Anticommutation bounds for the XYZ model on a strip of 6 edge-sharing triangles

With Pauli matrices X, Y, Z on 8 sites, H is the sum of
XᵢXⱼ + 2YᵢYⱼ − 3ZᵢZⱼ on i–j = 1–2, 1–3, 2–3, 2–4, 3–4, 3–5, 4–5, 4–6, 5–6, 5–7, 6–7, 6–8, 7–8
Bound its lowest eigenvalue E₀.

Bounds, including those on the stars' eigenvalues, are rounded outwards (lower ones down, upper ones up). Percentages come from the printed bounds.

The 39 terms alone give E₀ ≥ −13×1 − 13×2 − 13×3 = −78. If strings P anticommute in pairs, (Σ cP)² = Σ c². Split H into such groups, and add up their minima:
  X₁X₂ + 2Y₁Y₃ − 3Z₂Z₃ ≥ −√14
  2Y₁Y₂ − 3Z₁Z₃ + X₂X₃ ≥ −√14
  −3Z₁Z₂ + X₁X₃ + 2Y₂Y₃ ≥ −√14
  X₂X₄ − 3Z₃Z₄ + 2Y₄Y₆ ≥ −√14
  2Y₂Y₄ + X₄X₅ − 3Z₄Z₆ ≥ −√14
  −3Z₂Z₄ + 2Y₃Y₄ + X₄X₆ ≥ −√14
  X₃X₄ + 2Y₃Y₅ − 3Z₄Z₅ ≥ −√14
  X₃X₅ − 3Z₅Z₆ + 2Y₅Y₇ ≥ −√14
  −3Z₃Z₅ + 2Y₅Y₆ + X₅X₇ ≥ −√14
  2Y₄Y₅ + X₅X₆ − 3Z₅Z₇ ≥ −√14
  X₆X₇ + 2Y₆Y₈ − 3Z₇Z₈ ≥ −√14
  2Y₆Y₇ − 3Z₆Z₈ + X₇X₈ ≥ −√14
  −3Z₆Z₇ + X₆X₈ + 2Y₇Y₈ ≥ −√14
So E₀ ≥ −13×√14 ≥ −48.642.

Or split H into stars, each with half of each of one site's bonds. Their lowest eigenvalues are at least −3.202 for {1,8}, −4.733 for {2,7} and −6.15 for {3,4,5,6}, so E₀ ≥ −40.47.

From above, take a stabilizer state with Z₁Z₂ = Z₁Z₃ = Z₂Z₄ = Z₃Z₅ = Z₄Z₆ = Z₅Z₇ = Z₆Z₈ = +1. Then Z₂Z₃ = Z₁Z₂·Z₁Z₃ = +1, Z₃Z₄ = Z₁Z₂·Z₁Z₃·Z₂Z₄ = +1, Z₄Z₅ = Z₁Z₂·Z₁Z₃·Z₂Z₄·Z₃Z₅ = +1, Z₅Z₆ = Z₁Z₂·Z₁Z₃·Z₂Z₄·Z₃Z₅·Z₄Z₆ = +1, Z₆Z₇ = Z₁Z₂·Z₁Z₃·Z₂Z₄·Z₃Z₅·Z₄Z₆·Z₅Z₇ = +1 and Z₇Z₈ = Z₁Z₂·Z₁Z₃·Z₂Z₄·Z₃Z₅·Z₄Z₆·Z₅Z₇·Z₆Z₈ = +1. The other 26 terms average 0, as each anticommutes with one of these (X₁X₂ with Z₁Z₃, Y₁Y₂ with Z₁Z₃, X₁X₃ with Z₁Z₂, Y₁Y₃ with Z₁Z₂, X₂X₃ with Z₁Z₂, Y₂Y₃ with Z₁Z₂, X₂X₄ with Z₁Z₂, Y₂Y₄ with Z₁Z₂, …). So E₀ ≤ −13×3 = −39.

Diagonalization certifies −39.38776 ≤ E₀ ≤ −39.38775. Relative to that upper bound, the groups are 23% off, the stars 2.7% and the stabilizer state 0.98%. A moment bound minimizes ⟨H⟩ requiring only ⟨O†O⟩ ≥ 0, for O in the span of 1 and:
  the 24 single Paulis (48 moments after symmetry): E₀ ≥ −60.988, 55% off
  the 39 terms, knowing only which anticommute (Lovász): E₀ ≥ −48.642, 23% off
  the terms, with their true products (243 moments): E₀ ≥ −39.571, 0.47% off
  + all strings on a site or bond (501 moments, 0.2 s): E₀ ≥ −39.495, 0.27% off
  + products of touching terms (1338 moments, 3 s): E₀ ≥ −39.3878, <0.001% off
  + products of any two terms (2961 moments, 140 s): E₀ ≥ −39.3878, <0.001% off

Uncertified means of each type of term:
term | Lovász | last relaxation | a ground state
XX | −0.267 | 0.061 | 0.061
YY | −0.535 | −0.059 | −0.059
ZZ | 0.802 | 0.991 | 0.991